Concavity in a coupling for Rydberg atoms with blockade on a star with three arms

The bonds ⟨ij⟩ are 1–2, 1–3, 1–4. Each atom is 0 or 1 (excited, at energy δ), and bonded atoms are never both excited. Each allowed flip has amplitude −g. Bound the lowest eigenvalue E(δ) over the whole range given, and at its midpoint the ground-state mean O of dH/dδ, which is the number of excited sites.
  (a) g = 2; −4 ≤ δ ≤ 2
  (b) g = 1; −3 ≤ δ ≤ 1
  (c) g = 2 on site 1 and 1 elsewhere; −8 ≤ δ ≤ −4
  (d) g = 1; −9 ≤ δ ≤ −3

Bounds are rounded outwards (lower ones down, upper ones up). Percentages come from the rounded numbers as printed.

(a) No off-diagonal element is positive, so by Perron–Frobenius some ground state is nonnegative and has every symmetry. Up to the site permutations (2 3 4) and (2 3), the amplitudes (with their weights) are ψ₁ on 0000 (1), ψ₂ on 1000 (1), ψ₃ on 0100 (3), ψ₄ on 0110 (3), ψ₅ on 0111 (1). The weight w counts the configurations that share an amplitude. H is symmetric for the squared norm Σ wψ², and ⟨H⟩ = Σ wψ(Hψ)/Σ wψ². On the amplitudes, H acts as
  (Hψ)₁ = −2ψ₂ − 6ψ₃
  (Hψ)₂ = −2ψ₁ + δψ₂
  (Hψ)₃ = −2ψ₁ + δψ₃ − 4ψ₄
  (Hψ)₄ = −4ψ₃ + 2δψ₄ − 2ψ₅
  (Hψ)₅ = −6ψ₄ + 3δψ₅

For any positive ψ, the lowest level is a weighted average of the entry-by-entry ratios Hψ/ψ, as the overlap of ψ with that nonnegative ground state shows. So the least ratio is a lower bound (Barta). Barta's bound at the two ends:
  at δ = −4, ψ = (4, 1, 9, 21, 50) gives Hψ = (−56, −12, −128, −304, −726) and E ≥ −14.52
  at δ = 2, ψ = (9, 3, 5, 3, 2) gives Hψ = (−36, −12, −20, −12, −6) and E ≥ −4
A minimum of linear functions is concave, so in between E lies above the chord through these bounds: E ≥ −7.508 + 1.753δ, with its left end kept and its slope rounded down.

The trial state (7, 2, 8, 10, 13) gives
  E ≤ [−364 − 28 − 1296 − 1740 − 780 + (4 + 192 + 600 + 507)δ]/(49 + 4 + 192 + 300 + 169) = (−4208 + 1303δ)/714,
so −9.261 ≤ E(−1) ≤ −7.71. The midpoint's ground state is a trial state at both ends, so E(midpoint ± s) ≤ E(midpoint) ± sO. Thus (−4 + 7.71)/3 ≤ O ≤ (−7.71 + 14.52)/3, or 1.236 ≤ O ≤ 2.270. Numerically (uncertified) E(−1) ≈ −7.720 and O ≈ 1.827, so the range is 57% of |O|.

(b) Now
  (Hψ)₁ = −ψ₂ − 3ψ₃
  (Hψ)₂ = −ψ₁ + δψ₂
  (Hψ)₃ = −ψ₁ + δψ₃ − 2ψ₄
  (Hψ)₄ = −2ψ₃ + 2δψ₄ − ψ₅
  (Hψ)₅ = −3ψ₄ + 3δψ₅

Barta's bound at the two ends:
  at δ = −3, ψ = (2, 1, 4, 12, 39) gives Hψ = (−13, −5, −38, −119, −387) and E ≥ −129/13 ≥ −9.93
  at δ = 1, ψ = (9, 3, 5, 3, 2) gives Hψ = (−18, −6, −10, −6, −3) and E ≥ −2
The chord gives E ≥ −3.9825 + 1.9825δ.

The trial state (3, 1, 5, 8, 13) gives
  E ≤ [−48 − 3 − 285 − 552 − 312 + (1 + 75 + 384 + 507)δ]/(9 + 1 + 75 + 192 + 169) = (−1200 + 967δ)/446,
so −5.965 ≤ E(−1) ≤ −4.85. The ends then give (−2 + 4.85)/2 ≤ O ≤ (−4.85 + 9.93)/2, or 1.425 ≤ O ≤ 2.540. Numerically E(−1) ≈ −4.860 and O ≈ 2.158, so the range is 52% of |O|.

(c) Now
  (Hψ)₁ = −2ψ₂ − 3ψ₃
  (Hψ)₂ = −2ψ₁ + δψ₂
  (Hψ)₃ = −ψ₁ + δψ₃ − 2ψ₄
  (Hψ)₄ = −2ψ₃ + 2δψ₄ − ψ₅
  (Hψ)₅ = −3ψ₄ + 3δψ₅

Barta's bound at the two ends:
  at δ = −8, ψ = (1, 1, 1, 6, 48) gives Hψ = (−5, −10, −21, −146, −1170) and E ≥ −195/8 ≥ −24.38
  at δ = −4, ψ = (1, 1, 3, 12, 50) gives Hψ = (−11, −6, −37, −152, −636) and E ≥ −12.72
The chord gives E ≥ −1.06 + 2.915δ.

The trial state (0, 0, 0, 2, 13) gives
  E ≤ [−78 − 78 + (24 + 507)δ]/(12 + 169) = (−156 + 531δ)/181,
so −18.550 ≤ E(−6) ≤ −18.46. The ends then give (−12.72 + 18.46)/2 ≤ O ≤ (−18.46 + 24.38)/2, or 2.870 ≤ O ≤ 2.960. Numerically E(−6) ≈ −18.487 and O ≈ 2.923, so the range is 3.1% of |O|.

(d) Now
  (Hψ)₁ = −ψ₂ − 3ψ₃
  (Hψ)₂ = −ψ₁ + δψ₂
  (Hψ)₃ = −ψ₁ + δψ₃ − 2ψ₄
  (Hψ)₄ = −2ψ₃ + 2δψ₄ − ψ₅
  (Hψ)₅ = −3ψ₄ + 3δψ₅

Barta's bound at the two ends:
  at δ = −9, ψ = (1, 1, 1, 6, 54) gives Hψ = (−4, −10, −22, −164, −1476) and E ≥ −82/3 ≥ −27.34
  at δ = −3, ψ = (2, 1, 4, 12, 39) gives Hψ = (−13, −5, −38, −119, −387) and E ≥ −129/13 ≥ −9.93
The chord gives E ≥ −1.231 + 2.901δ, with its left end kept and its slope rounded down.

The trial state (0, 0, 0, 2, 13) gives
  E ≤ [−78 − 78 + (24 + 507)δ]/(12 + 169) = (−156 + 531δ)/181,
so −18.637 ≤ E(−6) ≤ −18.46. The ends then give (−9.93 + 18.46)/3 ≤ O ≤ (−18.46 + 27.34)/3, or 2.843 ≤ O ≤ 2.960. Numerically E(−6) ≈ −18.487 and O ≈ 2.923, so the range is 4.0% of |O|.